Sums of squares for a spin-½ chain with XYY, YYX, YZY and X terms

Each site n ∈ ℤ has a spin ½, with Pauli matrices Xₙ, Yₙ, Zₙ, and

H = Σₙ [XₙYₙ₊₁Yₙ₊₂ + YₙYₙ₊₁Xₙ₊₂ + 0.5 YₙZₙ₊₁Yₙ₊₂ + Xₙ].

Bound the ground-state energy per site, e, by writing H as a constant plus squares.

Bounds are rounded outwards (lower ones down, upper ones up), but values after ≈ are rounded to the nearest. Gaps come from the printed numbers.

Term by term, e ≥ −3.5. Anticommuting terms do better, with a term shared among its translates where that helps: (X₁Y₂Y₃ + 0.5Y₂Z₃Y₄ + X₂)² = 2.25 and ((1/3)Y₁Y₂X₃ + (1/3)Y₂Y₃X₄ + (1/3)Y₃Y₄X₅)² = 1/3, so e ≥ −1.5 − √(1/3) ≥ −2.078.

A square A†A has a nonnegative mean, and a Pauli string's lies in [−1, 1]. Write ≃ for equality once summed over translates.
A = 7 + 3X₃ + 2Y₁Y₂X₃ + 3Y₂Z₃Y₄ + 4Y₃Y₄X₅ has A†A = 87 + 42X₃ + 12Y₁Y₂ + 28Y₁Y₂X₃ + 42Y₂Z₃Y₄ + 56Y₃Y₄X₅ ≃ 87 + 42X₁ + 12Y₁Y₂ + 84Y₁Y₂X₃ + 42Y₁Z₂Y₃.
B = 7 + 4X₃ − 2Y₂Y₃ + 2X₁Y₂Y₃ + 3X₂Y₃Y₄ + 2X₃Y₄Y₅ has B†B = 86 − 8X₁ + 56X₃ − 28Y₂Y₃ + 16Y₄Y₅ + 28X₁Y₂Y₃ + 42X₂Y₃Y₄ + 28X₃Y₄Y₅ ≃ 86 + 48X₁ − 12Y₁Y₂ + 98X₁Y₂Y₃.
The summand of H is then ≃ (1/84) A†A + (1/98) B†B − 375/196 + (1/98) X₁ − (1/49) Y₁Y₂, so e ≥ −375/196 − 1/98 − 1/49 = −381/196 ≈ −1.9439.

A better choice:
C = 12 + 5X₃ − Z₃ + 3X₁Y₂Y₃ + 3Y₁Z₂Y₃ + 6X₂Y₃Y₄ + 3Y₂Y₃X₄ + 3X₃Y₄Y₅ has C†C = 242 + 120X₃ − 24Z₃ − 18Z₁X₂ + 30Y₄Y₅ + 36Z₂Z₄ + 18X₁X₄ + 72X₁Y₂Y₃ + 72Y₁Z₂Y₃ + 144X₂Y₃Y₄ + 72Y₂Y₃X₄ + 72X₃Y₄Y₅ + 18Y₂Z₃Z₄Y₅ ≃ 242 + 120X₁ − 24Z₁ + 30Y₁Y₂ − 18Z₁X₂ + 36Z₁Z₃ + 18X₁X₄ + 288X₁Y₂Y₃ + 72Y₁Y₂X₃ + 72Y₁Z₂Y₃ + 18Y₁Z₂Z₃Y₄.
D = 11 + 9X₂ + 2X₁Y₂Y₃ + 5Y₁Y₂X₃ − 4X₂Y₃Y₄ + 4Y₂Y₃X₄ + 5Y₂Z₃Y₄ has D†D = 288 + 198X₂ + 40Z₂X₃ − 40X₃Z₄ − 72Y₃Y₄ + 20Z₁Z₃ − 32Z₂Z₄ + 16X₁X₄ + 44X₁Y₂Y₃ + 110Y₁Y₂X₃ − 88X₂Y₃Y₄ + 88Y₂Y₃X₄ + 110Y₂Z₃Y₄ − 40Y₁Z₂Z₃Y₄ ≃ 288 + 198X₁ − 40X₁Z₂ − 72Y₁Y₂ + 40Z₁X₂ − 12Z₁Z₃ + 16X₁X₄ − 44X₁Y₂Y₃ + 198Y₁Y₂X₃ + 110Y₁Z₂Y₃ − 40Y₁Z₂Z₃Y₄.
E = 4 + 3X₂ + Z₃ − X₁Y₂Y₃ + 2Y₁Y₂X₃ + Y₁Z₂Y₃ − X₂Y₃Y₄ + 3Y₂Y₃X₄ has E†E = 42 + 24X₂ + 8Z₃ + 2Z₁X₂ + 2X₂Z₃ − 6Y₃Y₄ − 4Z₁Z₃ − 6Z₂Z₄ − 6X₁X₄ − 8X₁Y₂Y₃ + 16Y₁Y₂X₃ + 8Y₁Z₂Y₃ − 8X₂Y₃Y₄ + 24Y₂Y₃X₄ − 4Y₁Z₂Z₃Y₄ ≃ 42 + 24X₁ + 8Z₁ + 2X₁Z₂ − 6Y₁Y₂ + 2Z₁X₂ − 10Z₁Z₃ − 6X₁X₄ − 16X₁Y₂Y₃ + 40Y₁Y₂X₃ + 8Y₁Z₂Y₃ − 4Y₁Z₂Z₃Y₄.
The summand of H is then ≃ 0.00434 C†C + 0.00069 D†D + 0.0138 E†E − 1.8286 + 0.01138 X₁ − 0.00624 Z₁ + 0.00228 Y₁Y₂ + 0.02292 Z₁X₂ − 0.00996 Z₁Z₃ − 0.00636 X₁X₄ + 0.00124 X₁Y₂Y₃ − 0.0011 Y₁Y₂X₃ + 0.00122 Y₁Z₂Y₃ + 0.00468 Y₁Z₂Z₃Y₄, so e ≥ −1.89598, after subtracting the sizes of the leftover strings.

Matrix-product states of bond dimension χ give e ≤ −1.645 (χ = 2), −1.6578 (χ = 4) and −1.6588 (χ = 8 to 32). From its unrounded means, the best has ⟨C†C⟩ = 20.2, ⟨D†D⟩ = 34.5 and ⟨E†E⟩ = 5.7. With their weights these contribute 0.088 + 0.024 + 0.079 = 0.191 to its excess of about 0.237 over −1.89598, and the leftover strings the rest. The best product state found has −1.4253, which puts the correlation energy at about 0.2335. Gaps to −1.6588 below are fractions of that.

A semidefinite program finds the best squares built from all strings, of limited length, in a window of sites, with leftover terms of H bounded by their size:

most factors | most sites spanned | window | strings | e ≥ | gap | time
1 | 1 | 4 | 13 | −3.5 | 789% | 0.02 s
1 | 1 | 12 | 37 | −3.5 | 789% | 0.03 s
2 | 2 | 4 | 40 | −1.814 | 66% | 0.03 s
2 | 2 | 10 | 112 | −1.771 | 48% | 0.4 s
2 | 3 | 6 | 100 | −1.689 | 13% | 0.3 s
3 | 3 | 4 | 112 | −1.803 | 62% | 0.2 s
3 | 3 | 6 | 208 | −1.6658 | 3.0% | 3 s
2 | 3 | 10 | 184 | −1.679 | 8.7% | 3 s

So −1.6658 ≤ e ≤ −1.6588. The lower bound comes from the row (3, 3, 6), by a separate certificate that is not printed. The row (2, 3, 6) falls from −1.689 to −1.721 when the squares may not use Yₙ anywhere, −1.704 without XₙYₙ₊₁, −1.704 without YₙXₙ₊₁, −1.702 without YₙYₙ₊₁, −1.697 without XₙZₙ₊₁, −1.697 without ZₙXₙ₊₁, −1.694 without ZₙYₙ₊₁ and −1.694 without YₙZₙ₊₁. Other strings, which it uses no more than these, were not tested.

uncertified mean | best row's optimum | trial state
XₙYₙ₊₁Yₙ₊₂ | −0.446 | −0.437
YₙYₙ₊₁Xₙ₊₂ | −0.446 | −0.437
YₙZₙ₊₁Yₙ₊₂ | −0.248 | −0.238
Xₙ | −0.650 | −0.666
Zₙ | 0.132 | 0.138
XₙZₙ₊₁ | −0.377 | −0.374
YₙYₙ₊₁ | 0.378 | 0.384
ZₙXₙ₊₁ | −0.377 | −0.374
ZₙZₙ₊₂ | 0.223 | 0.208